A two-dimensional donor in a disc with a magnetic field: hypervirial bounds

In effective atomic units, H = ½(−i∇ + A)² − 1/r acts in the 2D continuum region r < 1, with ψ = 0 at r = 1. The vector potential A_φ = 4r describes a uniform field B = 8. States go as e^(imφ). Use moments of the density to locate E, the lowest level with m = 0, and its force on the wall at r = R = 1, meaning −∂E/∂R at fixed potential. Levels are counted within that sector.

Bounds, including intermediate ones, are rounded outwards (lower ones down, upper ones up). Gaps come from the printed numbers.

Here ½(m/r + A_φ)² = 8r². With r = x and e = 2E, u = √r × (radial function) obeys −u″ + Qu = eu, where Q = −(1/4)/x² − 2/x + 16x². Let ∫u² dx = 1 and w = u′(1)². For g(0) = 0, the commutator with g∂ + ∂g gives ⟨Dg⟩ = g(1)w, where Dg = ½g‴ + 2(e − Q)g′ − Q′g. So
  g = x: w = 2e + 2⟨1/x⟩ − 64⟨x²⟩
  g = x²: w = 4e⟨x⟩ + ½⟨1/x⟩ + 6 − 96⟨x³⟩
  g = x³: w = 6e⟨x²⟩ + 4 + 10⟨x⟩ − 128⟨x⁴⟩
  g = x⁴: w = 8e⟨x³⟩ + (27/2)⟨x⟩ + 14⟨x²⟩ − 160⟨x⁵⟩
  g = x⁵: w = 10e⟨x⁴⟩ + 32⟨x²⟩ + 18⟨x³⟩ − 192⟨x⁶⟩
  g = x⁶: w = 12e⟨x⁵⟩ + (125/2)⟨x³⟩ + 22⟨x⁴⟩ − 224⟨x⁷⟩
  g = x⁷: w = 14e⟨x⁶⟩ + 108⟨x⁴⟩ + 26⟨x⁵⟩ − 256⟨x⁸⟩
  g = x⁸: w = 16e⟨x⁷⟩ + (343/2)⟨x⁵⟩ + 30⟨x⁶⟩ − 288⟨x⁹⟩
If Dg > 0 inside and g(1) ≤ 0, the two sides have opposite signs, so no level has that e. Dg is linear in e, so checking two energies excludes all between. The windows below are placed knowing the levels, from local-energy bounds.

The term 8r² is at least 0. Removing the wall at r = 1 lowers every level, to the Coulomb level n = 1/2, so E ≥ −1²/(2·0.5²) = −2.000. The search therefore starts at e = −4.

g = −106x + 424x² − 766x³ + 774x⁴ − 457x⁵ + 150x⁶ − 22x⁷ has g(1) = −3 and
  x·Dg = e(−212x + 1696x² − 4596x³ + 6192x⁴ − 4570x⁵ + 1800x⁶ − 308x⁷) − 520x + 2789x² + 2996x³ − 39555x⁴ + 98972x⁵ − 124412x⁶ + 87744x⁷ − 33600x⁸ + 5632x⁹.
At e = −4 that is 328x − 3995x² + 21380x³ − 64323x⁴ + 117252x⁵ − 131612x⁶ + 88976x⁷ − 33600x⁸ + 5632x⁹, which stays above 0.24x on 0 < x < 1, coming closest near x = 0.50.
At e = −3 that is 116x − 2299x² + 16784x³ − 58131x⁴ + 112682x⁵ − 129812x⁶ + 88668x⁷ − 33600x⁸ + 5632x⁹, which stays above 0.53x on 0 < x < 1, coming closest near x = 0.14.
This excludes −4 ≤ e ≤ −3.

g = −25x + 100x² − 178x³ + 184x⁴ − 136x⁵ + 92x⁶ − 52x⁷ + 15x⁸ has g(1) = 0 and
  x·Dg = e(−50x + 400x² − 1068x³ + 1472x⁴ − 1360x⁵ + 1104x⁶ − 728x⁷ + 240x⁸) − 112x + 704x² − 176x³ − 6298x⁴ + 19192x⁵ − (56439/2)x⁶ + 26562x⁷ − 20608x⁸ + 13312x⁹ − 4320x¹⁰.
At e = −3 that is 38x − 496x² + 3028x³ − 10714x⁴ + 23272x⁵ − (63063/2)x⁶ + 28746x⁷ − 21328x⁸ + 13312x⁹ − 4320x¹⁰, which stays above 1.3x on 0 < x < 1, coming closest near x = 0.33.
At e = −2.5 that is 13x − 296x² + 2494x³ − 9978x⁴ + 22592x⁵ − (61959/2)x⁶ + 28382x⁷ − 21208x⁸ + 13312x⁹ − 4320x¹⁰, which stays above 0.14x on 0 < x < 1, coming closest near x = 0.12.
This excludes −3 ≤ e ≤ −2.5.

g = −3x + 20x² − 40x³ + 31x⁴ − 8x⁵ has g(1) = 0 and
  x·Dg = e(−6x + 80x² − 240x³ + 248x⁴ − 80x⁵) + 4 − 40x + (37/2)x² + 370x³ − 2064x⁴ + 5120x⁵ − 4960x⁶ + 1536x⁷.
At e = 8 that is 4 − 88x + (1317/2)x² − 1550x³ − 80x⁴ + 4480x⁵ − 4960x⁶ + 1536x⁷, which stays above 0.26 on 0 < x < 1, coming closest near x = 0.10.
At e = 10 that is 4 − 100x + (1637/2)x² − 2030x³ + 416x⁴ + 4320x⁵ − 4960x⁶ + 1536x⁷, which stays above 0.19 on 0 < x < 1, coming closest near x = 0.09.
This excludes 8 ≤ e ≤ 10.

Local-energy bounds show that the lowest level is the only one between e = −2.5 and 8, with the next Δ ≈ 27.4 higher. For each degree of g, linear programs extend chains of excluded windows inwards from those two values until the steps become small, each aimed part of the way to the known level and checked exactly. On what is left, any g with g(1) = 1 puts w between the extremes of Dg.
degree | new windows | e ≥ | e ≤ | gap/Δ | w ≥ | w ≤ | seconds
4 | 0 | −3 | 8 | 0.40 | 0 | 12 | 0.06
6 | 5 | −2.5 | 3.1 | 0.20 | 0.0 | 4.3 | 0.1
8 | 20 | −1.5 | 0.5 | 0.073 | 1.6 | 3.0 | 0.4
10 | 34 | −0.84 | −0.19 | 0.024 | 2.27 | 2.58 | 0.8
12 | 2 | −0.83 | −0.21 | 0.023 | 2.30 | 2.56 | 0.2
14 | 2 | −0.81 | −0.22 | 0.022 | 2.31 | 2.55 | 0.3
16 | 2 | −0.80 | −0.23 | 0.021 | 2.32 | 2.55 | 0.3
The best of these give −0.40 ≤ E ≤ −0.11, and the force w/(2R³) = w/2 lies between 1.16 and 1.28.

The eigenfunction has e ≈ −0.526, ⟨1/x⟩ ≈ 5.711, ⟨x⟩ ≈ 0.3055 and ⟨x²⟩ ≈ 0.1241 (uncertified), so the first relation reads w ≈ −1.052 + 11.422 − 7.942 ≈ 2.43.